Is the CCSD density matrix that of any state? HNB⁻ with B–N–H at 90°, (8e, 8o)

The model geometry is linear, with these bond lengths in Å: B–N 1.29; N–H 1.00. From there the angle B–N–H is set to 90°. H is the Coulomb Hamiltonian of 8 electrons in the 8 natural orbitals of a ¹A′ CASSCF/cc-pVDZ solution, with 3 inner orbitals (3 a′) kept full. This finite model is defined by its integrals in double precision, and its lower bounds say nothing about the continuum.

Orbitals (Cs labels; main atomic weights; outer means beyond the valence shells):
1 (a′): σ(B–N, N–H); N 2s 49%, B 2p 31%
2 (a′): σ(B–N, N–H); N 2p 67%, H 1s 18%
3 (a′): mixed; N 2p 62%, B 2p 14%
4 (a″): π(B–N); N 2p 69%, B 2p 30%
5 (a″): π*(B–N); B 2p 54%, N 2p 28%, non-valence 18%
6 (a′): in-plane π*(B–N); B 2p 31%, N 2p 30%, non-valence 23%
7 (a′): partly outer N p
8 (a′): σ*(B–N); B 2p 35%, N 2s 26%, B 2s 13%

The determinant Φ with occupations |22220000⟩ lies at −79.6451 hartree. E is H's lowest singlet eigenvalue, in millihartree (mEh) from there, and −E will be called the correlation energy. Which positivity conditions do the CCSD moments break, and does that take the CCSD energy below E?

Energy bounds are rounded outwards (lower ones down, upper ones up), and the Hartree–Fock, MP2, CCSD and CCSD(T) energies towards E. The bounds' gaps, and the percentages that follow, come from the printed numbers.

⟨H⟩ is linear in the one- and two-electron density matrices (the moments), so its minimum under conditions that every state obeys is a lower bound, here certified in interval arithmetic. The minimizing moments are called the optimum. With annihilators a, occupations n = a†a and their total N, ⟨B†B⟩ ≥ 0 for any linear combination B of monomials aa (D), a†a† (Q) or a†a (G). For aaa (T1) or a†aa (T2), the three-electron terms cancel in ⟨B†B + BB†⟩ ≥ 0. The moments are spin-invariant, and obey the sum rules ⟨X(N − 8)⟩ = ⟨XS_z⟩ = 0 for X = 1 or a†a.

Full CI (924 ¹A′ functions) gives a state Ψ with the leading weights |22220000⟩ 0.952, |22202000⟩ 0.0087, |22111100⟩ 0.0065, |21211010⟩ 0.0050, |21120110⟩ 0.0046, |12211001⟩ 0.0042. Ψ proves E ≤ −115.933 and is numerically exact, so a lower bound's gap to that is its own slack. MP2, CCSD (iterated from the CISD amplitudes) and CCSD(T) are floating-point values for the same H, on the restricted Hartree–Fock solution that Φ relaxes to. Its HOMO–LUMO gap is 0.92 hartree. In mEh from Φ, it lies at −0.336, MP2 at −113.177, CCSD at −114.962 and CCSD(T) at −115.242.

The CCSD moments are symmetrized matrix elements between its left (Λ) and right states. They obey the sum rules and give its energy, but since the two states differ, squares need not be positive. Like the optima, they are uncertified. In this selection, n with no arrow counts both spins, and S is an orbital's spin.
rounded mean of | Ψ | CCSD | DQG+T1+T2 | DQG
n₁ | 1.986 | 1.986 | 1.986 | 1.982
n₂ | 1.978 | 1.979 | 1.978 | 1.975
n₃ | 1.974 | 1.974 | 1.973 | 1.970
n₄ | 1.963 | 1.964 | 1.963 | 1.957
n₅ | 0.038 | 0.037 | 0.038 | 0.043
n₆ | 0.026 | 0.025 | 0.026 | 0.030
n₇ | 0.021 | 0.021 | 0.022 | 0.025
n₈ | 0.015 | 0.014 | 0.015 | 0.018
a†₅↑a†₅↓a₄↓a₄↑ | −0.095 | −0.094 | −0.095 | −0.101
a†₆↑a†₆↓a₃↓a₃↑ | −0.065 | −0.064 | −0.066 | −0.073
a†₇↑a†₇↓a₂↓a₂↑ | −0.057 | −0.056 | −0.057 | −0.066
S₄·S₅ | −0.011 | −0.010 | −0.010 | −0.009
S₃·S₆ | −0.009 | −0.009 | −0.009 | −0.008

An eigenvalue is the least value of a condition's mean square over B with coefficients of norm 1. For the CCSD moments:
condition | eigenvalue | its operator B
D | −0.00010 | 0.84 a₅↓a₅↑ − 0.48 a₆↓a₆↑ − 0.24 a₇↓a₇↑ + …
Q | −0.00011 | 0.96 a†₄↑a†₄↓ − 0.21 a†₃↑a†₃↓ − 0.15 a†₂↑a†₂↓ + …
G | −0.00009 | 0.59 a†₄↑a₅↑ − 0.59 a†₄↓a₅↓ + 0.32 a†₃↑a₆↑ − 0.32 a†₃↓a₆↓ + 0.18 a†₂↑a₇↑ + …
T1 | above −10⁻⁵ | –
T2 | −0.00005 | 0.47 n₅↑a₄↑ + 0.25 a†₅↓a₅↑a₄↓ + 0.22 n₅↓a₄↑ − 0.20 a†₇↑a₅↑a₂↑ + 0.20 n₆↑a₄↑ + …

CCSD violates D, for example on orbitals 2 [σ(B–N, N–H)], 3 [mixed], 6 [in-plane π*(B–N)] and 7 [partly outer N p]. Take B₁ = a₃↑a₂↑ and B₂ = a₇↑a₆↑.
rounded mean of | Ψ | CCSD
B₁†B₁ = n₂↑n₃↑ | 0.97681 | 0.97731
B₂†B₂ = n₆↑n₇↑ | 0.00105 | 0.00079
B₁†B₂ = a†₂↑a†₃↑a₇↑a₆↑ | 0.02882 | 0.02837
In the last column the cross term's size exceeds the Cauchy–Schwarz limit √(0.97731×0.00079) = 0.02779. For B = B₁ − 31B₂, ⟨B†B⟩ = 0.97731 + 961×0.00079 − 62×0.02837 = −0.02244, against 0.19902 in Ψ.

CCSD violates Q, for example on orbitals 2 [σ(B–N, N–H)], 3 [mixed], 6 [in-plane π*(B–N)] and 7 [partly outer N p]. Take B₁ = a†₆↑a†₇↑ and B₂ = a†₂↑a†₃↑.
rounded mean of | Ψ | CCSD
B₁†B₁ = (1−n₆↑)(1−n₇↑) = 1 − n₆↑ − n₇↑ + n₆↑n₇↑ | 0.977573 | 0.978058
B₂†B₂ = (1−n₂↑)(1−n₃↑) = 1 − n₂↑ − n₃↑ + n₂↑n₃↑ | 0.001068 | 0.000795
B₁†B₂ = a₇↑a₆↑a†₂↑a†₃↑ = a†₂↑a†₃↑a₇↑a₆↑ | 0.028818 | 0.028375
In the last column the cross term's size exceeds the Cauchy–Schwarz limit √(0.978058×0.000795) = 0.027885. For B = B₁ − 31B₂, ⟨B†B⟩ = 0.978058 + 961×0.000795 − 62×0.028375 = −0.017197, against 0.217205 in Ψ.

CCSD violates G, for example on orbitals 2 [σ(B–N, N–H)], 4 [π(B–N)], 5 [π*(B–N)], 6 [in-plane π*(B–N)] and 7 [partly outer N p]. Take B₁ = a†₅↑a₂↓, B₂ = a†₄↑a₆↓ and B₃ = a†₄↑a₇↓.
rounded mean of | Ψ | CCSD
B₁†B₁ = n₂↓(1−n₅↑) = n₂↓ − n₂↓n₅↑ | 0.972450 | 0.972975
B₂†B₂ = (1−n₄↑)n₆↓ = n₆↓ − n₄↑n₆↓ | 0.002680 | 0.002226
B₃†B₃ = (1−n₄↑)n₇↓ = n₇↓ − n₄↑n₇↓ | 0.002237 | 0.001877
B₁†B₂ = a†₂↓a₅↑a†₄↑a₆↓ = a†₂↓a†₄↑a₆↓a₅↑ | −0.008086 | −0.007854
B₁†B₃ = a†₂↓a₅↑a†₄↑a₇↓ = a†₂↓a†₄↑a₇↓a₅↑ | −0.041634 | −0.040991
B₂†B₃ = (1 − n₄↑)a†₆↓a₇↓ | −0.000265 | −0.000261
For B = B₁ + 6B₂ + 22B₃, the last column gives ⟨B†B⟩ = 0.972975 + 36×0.002226 + 484×0.001877 − 12×0.007854 − 44×0.040991 − 264×0.000261 = −0.005177, against 0.152750 in Ψ.

The lower bounds L are:
conditions | L | gap over −E | seconds
DQ | −895.876 | 673% | 0.5
DQG | −127.416 | 9.9% | 0.8
DQG+T1 | −119.877 | 3.4% | 1.9
DQG+T1+T2 | −116.338 | 0.35% | 11
Each comes with an identity ⟨H⟩ − L = a sum of squares, which holds for any moments that obey the sum rules. Split by condition, the certificates found give, in mEh:
certificate | moments | D | Q | G | T1 | T2 | rounding | ⟨H⟩ − L
DQ | Ψ | 387.010 | 392.933 | – | – | – | 0.000 | 779.943
DQ | CCSD | 387.402 | 393.513 | – | – | – | −0.001 | 780.914
DQG | Ψ | 1.427 | 1.193 | 8.862 | – | – | 0.001 | 11.483
DQG | CCSD | 1.373 | 1.158 | 9.924 | – | – | −0.001 | 12.454
DQG+T1 | Ψ | 0.106 | 0.150 | 1.652 | 2.036 | – | 0.000 | 3.944
DQG+T1 | CCSD | 0.017 | 0.044 | 2.882 | 1.972 | – | 0.000 | 4.915
DQG+T1+T2 | Ψ | 0.002 | 0.004 | 0.162 | 0.000 | 0.235 | 0.002 | 0.405
DQG+T1+T2 | CCSD | −0.001 | −0.002 | 0.901 | 0.000 | 0.478 | 0.000 | 1.376

CCSD is at least 0.971 mEh above E (about 0.84% of −E), although no state has its moments. CCSD(T) is at least 0.691 mEh above E (about 0.60% of −E). MP2 is at least 2.756 mEh above E (about 2.4% of −E).